Bound states of a waveguide junction with three leads

· ← A · · · ·
· · B C · · ·
· · D E · · ↑
F G H I J K L
· M · N O · ·
· · · ↓ · · ·

The lettered columns are 1, 1, 2, 2, 1, 2 and 1 wide, and the rows, from the top, 2, 1, 2, 2 and 2 high. Each arrow continues its row or column to infinity. With hard walls, bound the eigenvalues λₙ of −∇² below the continuum.

Bounds are rounded outwards (lower ones down, upper ones up). Gaps and binding energies come from the printed numbers.

The leads are 1 and 2 wide, so the continuum's edge is π²/4 = 2.467401. Cutting off the leads and separating these pieces, with Neumann conditions on all sides that aren't entirely wall, can only lower any level that lies below the edge:

piece | size | hard on | levels/π²
AB | 2×3 | top | 0 + (1/6)² = 1/36; too high: 0 + (1/2)² = 1/4
C | 2×1 | right, top | too high: (1/4)² + (1/2)² = 5/16
DE | 4×2 | left, right | (1/4)² + 0 = 1/16; too high: (1/2)² + 0 = 1/4
FGHIJ | 7×2 | left | (1/14)² + 0 = 1/196; (3/14)² + 0 = 9/196; (5/14)² + 0 = 25/196; too high: (1/2)² + 0 = 1/4
K | 2×2 | bottom, top | too high: 0 + (1/2)² = 1/4
L | 1×2 | right, bottom | too high: (1/2)² + (1/4)² = 5/16
M | 1×2 | left, right, bottom | too high: 1 + (1/4)² = 17/16
NO | 3×2 | left, right | (1/3)² + 0 = 1/9; too high: (1/3)² + (1/2)² = 13/36

With six values below 1/4, at most six levels lie there. Hard walls around BCDEHI (4×5, with 41/400 and 89/400) prove at least two.

Cut each lead off. A hard wall at the cut raises the levels. A Robin wall with the coefficient κ = √(t − ε), where t is that lead's threshold, can only lower any level that lies below the energy ε. With ε at the edge, finite elements (Lehmann–Goerisch from below, Ritz from above) bracket the count:

lead kept, in widths | Robin levels ≥ | hard levels ≤ | count | time
0 | 0.8357, 1.328, 1.845, 2.241, 2.275, 2.767 | 0.8465, 1.440, 2.027, 2.524 | 3 to 5 | 0.4 s
1/2 | 0.8416, 1.384, 1.938, 2.293, 2.357, 2.744 | 0.8425, 1.397, 1.976, 2.392, 2.620 | 4 to 5 | 0.5 s
3/2 | 0.8420, 1.390, 1.956, 2.317, 2.392, 2.648 | 0.8421, 1.391, 1.959, 2.338, 2.457, 2.768 | 5 | 0.5 s

Putting ε at each level gives the lower bounds below, and trial tails that decay at the rate κ give the upper ones. Binding is the edge minus the upper bound.

n | widest lead's κ | lower | upper | binding/edge | gap/binding
1 | 1.274 | 0.842032 | 0.842040 | 65.9% | 0.00049%
2 | 1.037 | 1.39079 | 1.39082 | 43.6% | 0.0028%
3 | 0.7141 | 1.95729 | 1.95734 | 20.7% | 0.0098%
4 | 0.3753 | 2.32643 | 2.32650 | 5.71% | 0.050%
5 | 0.2324 | 2.41327 | 2.41335 | 2.19% | 0.15%

So exactly five levels lie below the edge. The maps give the trial probabilities in percent (uncertified), with the sign of ψ, or ± where both signs matter.

n = 1, with under 1% in the leads:
 ·  · <1  ·  ·  ·  ·
 ·  ·  2  2  ·  ·  ·
 ·  · 22 23  ·  ·  ·
<1 <1 16 28  2 <1 <1
 · <1  ·  4  1  ·  ·

n = 2, with 1% in the leads:
  ·   ·  −1   ·   ·   ·   ·
  ·   ·  −5  −2   ·   ·   ·
  ·   · −15  −9   ·   ·   ·
 <1  <1  ±1 +25 +10  +2  <1
  ·  <1   · +24  +5   ·   ·

n = 3, with 4% in the leads:
  ·   · −10   ·   ·   ·   ·
  ·   · −14  −4   ·   ·   ·
  ·   · ±11  ±7   ·   ·   ·
 <1  +3 +26  ±7  −2  <1  <1
  ·  <1   · −10  −2   ·   ·

n = 4, with 16% in the leads:
  ·   · +11   ·   ·   ·   ·
  ·   ·  +3  −1   ·   ·   ·
  ·   ·  ±4 −15   ·   ·   ·
 +1  +7 +19  −7  −3  −1  <1
  ·  <1   · +11  +1   ·   ·

n = 5, with 47% in the leads:
  ·   · +19   ·   ·   ·   ·
  ·   ·  +2  −1   ·   ·   ·
  ·   ·  −2  −3   ·   ·   ·
 <1  <1  <1  +6  +3  +2  <1
  ·  <1   · −14  −1   ·   ·